Low levels of a sum of two powers, bounded by tangent power laws

In the continuum in three dimensions, H = −∇² + V(r) (ħ = 1, mass ½), with V(r) = √r − 1/r. A level (n,ℓ) has n radial nodes and angular momentum ℓ. Bound (0,0), (0,1), (1,0), (0,2), (1,1), (2,0), (0,4), (2,1) and (1,3), with errors relative to each level's kinetic energy.

Bounds are rounded outwards (lower ones down, upper ones up). Errors and gaps come from the printed numbers.

Here V′ = 1/r² + 0.5/√r is positive, and V″ = −2/r³ − 0.25/r^(3/2). If V is a convex function of h(r), each tangent c + a h lies below V and bounds every level from below, by min–max. Concavity gives upper bounds. Any contact radius t is valid. The tables round the best t, and give the tangent's a and c, the level in the potential a h, and the bound that results. Errors are measured from the middle of the node count's intervals, in the last table.

For h = −1/r, rV″ + 2V′ = 0.75/√r is positive, so V is convex in h. Then a = 1 + 0.5t^(3/2) and c = 1.5√t. The Coulomb levels give E ≥ c − 0.25a²/N², with N = n + ℓ + 1. This is best where t³V′ = t + 0.5t^(5/2) equals 2N².
level | N | t | a | c | level of a h | lower | error
(0,0) | 1 | 1.2 | 1.65727 | 1.6432 | −0.6866 | 0.956 | 23%
(0,1) | 2 | 2.6 | 3.096 | 2.4187 | −0.5991 | 1.819 | 20%
(1,0) | 2 | 2.6 | 3.096 | 2.4187 | −0.5991 | 1.819 | 50%
(0,2) | 3 | 3.8 | 4.7038 | 2.9240 | −0.6146 | 2.309 | 15%
(1,1) | 3 | 3.8 | 4.7038 | 2.9240 | −0.6146 | 2.309 | 42%
(2,0) | 3 | 3.8 | 4.7038 | 2.9240 | −0.6146 | 2.309 | 63%
(0,4) | 5 | 6 | 8.3485 | 3.6742 | −0.6970 | 2.977 | 10%
(2,1) | 4 | 4.9 | 6.4233 | 3.3204 | −0.6447 | 2.675 | 54%
(1,3) | 5 | 6 | 8.3485 | 3.6742 | −0.6970 | 2.977 | 29%

For h = r², rV″ − V′ = −3/r² − 0.75/√r is negative, so V is concave in h. Then a = 0.5/t³ + 0.25/t^(3/2) and c = 0.75√t − 1.5/t. The oscillator gives E ≤ c + M√a, with M = 4n + 2ℓ + 3. This is best where t³V′ = t + 0.5t^(5/2) equals 0.5M².
level | M | t | a | c | level of a h | upper | error
(0,0) | 3 | 1.93 | 0.16279 | 0.2647 | 1.2104 | 1.476 | 47%
(0,1) | 5 | 3.2 | 0.058932 | 0.8729 | 1.2138 | 2.087 | 23%
(1,0) | 7 | 4.4 | 0.032957 | 1.2323 | 1.2708 | 2.504 | 50%
(0,2) | 7 | 4.4 | 0.032957 | 1.2323 | 1.2708 | 2.504 | 15%
(1,1) | 9 | 5.5 | 0.022387 | 1.4862 | 1.3466 | 2.833 | 35%
(2,0) | 11 | 6.5 | 0.016907 | 1.6814 | 1.4303 | 3.112 | 47%
(0,4) | 11 | 6.5 | 0.016907 | 1.6814 | 1.4303 | 3.112 | 8.8%
(2,1) | 13 | 7.5 | 0.013357 | 1.8540 | 1.5024 | 3.357 | 37%
(1,3) | 13 | 7.5 | 0.013357 | 1.8540 | 1.5024 | 3.357 | 22%

For h = √r, rV″ + V′/2 = −1.5/r² is negative, so V is concave in h. Then a = 2/t^(3/2) + 1 and c = −3/t. By scaling, E ≤ c + ε a^(4/5), where ε is a node-count bound for −∇² + √r.
level | ε | t | a | c | level of a h | upper | error
(0,0) | 1.8334 | 1.65 | 1.94364 | −1.8182 | 3.1200 | 1.302 | 24%
(0,1) | 2.3005 | 3 | 1.3849 | −1.0000 | 2.9851 | 1.986 | 7.2%
(1,0) | 2.5507 | 3.8 | 1.2700 | −0.7895 | 3.0882 | 2.299 | 20%
(0,2) | 2.6576 | 4.2 | 1.23236 | −0.7143 | 3.1411 | 2.427 | 3.2%
(1,1) | 2.8544 | 4.9 | 1.1844 | −0.6122 | 3.2682 | 2.656 | 8.8%
(2,0) | 3.0512 | 5.6 | 1.1509 | −0.5357 | 3.4143 | 2.879 | 15%
(0,4) | 3.2124 | 6.3 | 1.126479 | −0.47619 | 3.53352 | 3.0574 | 1.1%
(2,1) | 3.2859 | 6.6 | 1.11795 | −0.4545 | 3.5925 | 3.138 | 7.9%
(1,3) | 3.3576 | 6.9 | 1.11035 | −0.4348 | 3.6509 | 3.217 | 3.2%

A validated node count gives the true levels. They are shown with the gap between the best bounds above, the uncertified kinetic energy and mean radius, and the local power 1 + rV″/V′ there:
level | E between | envelope gap | ⟨T⟩ | ⟨r⟩ | power
(0,0) | 1.1275 and 1.1276 | 47% | 0.734 | 1.65 | −0.23
(0,1) | 1.9413 and 1.9414 | 27% | 0.622 | 3.03 | 0.09
(1,0) | 2.1630 and 2.1631 | 70% | 0.685 | 3.83 | 0.18
(0,2) | 2.4065 and 2.4066 | 18% | 0.639 | 4.23 | 0.22
(1,1) | 2.5961 and 2.5962 | 51% | 0.682 | 5.04 | 0.27
(2,0) | 2.7677 and 2.7678 | 78% | 0.732 | 5.80 | 0.31
(0,4) | 3.04948 and 3.04949 | 11% | 0.710 | 6.38 | 0.33
(2,1) | 3.0788 and 3.0789 | 62% | 0.745 | 6.89 | 0.35
(1,3) | 3.1932 and 3.1933 | 32% | 0.740 | 7.14 | 0.36

Of the eight steps between these levels in order of energy, the envelopes prove (0,0) < (0,1), (1,0) < (0,2) and (2,0) < (0,4). Convexity in −1/r itself (Baumgartner–Grosse–Martin) puts (1,0) above (0,1), (1,1) above (0,2), (2,0) above (1,1) and (1,3) above (0,4), in fact by 0.22, 0.19, 0.17 and 0.14. Concavity in r² puts (1,0) below (0,2) and (2,1) below (1,3), in fact by 0.24 and 0.11.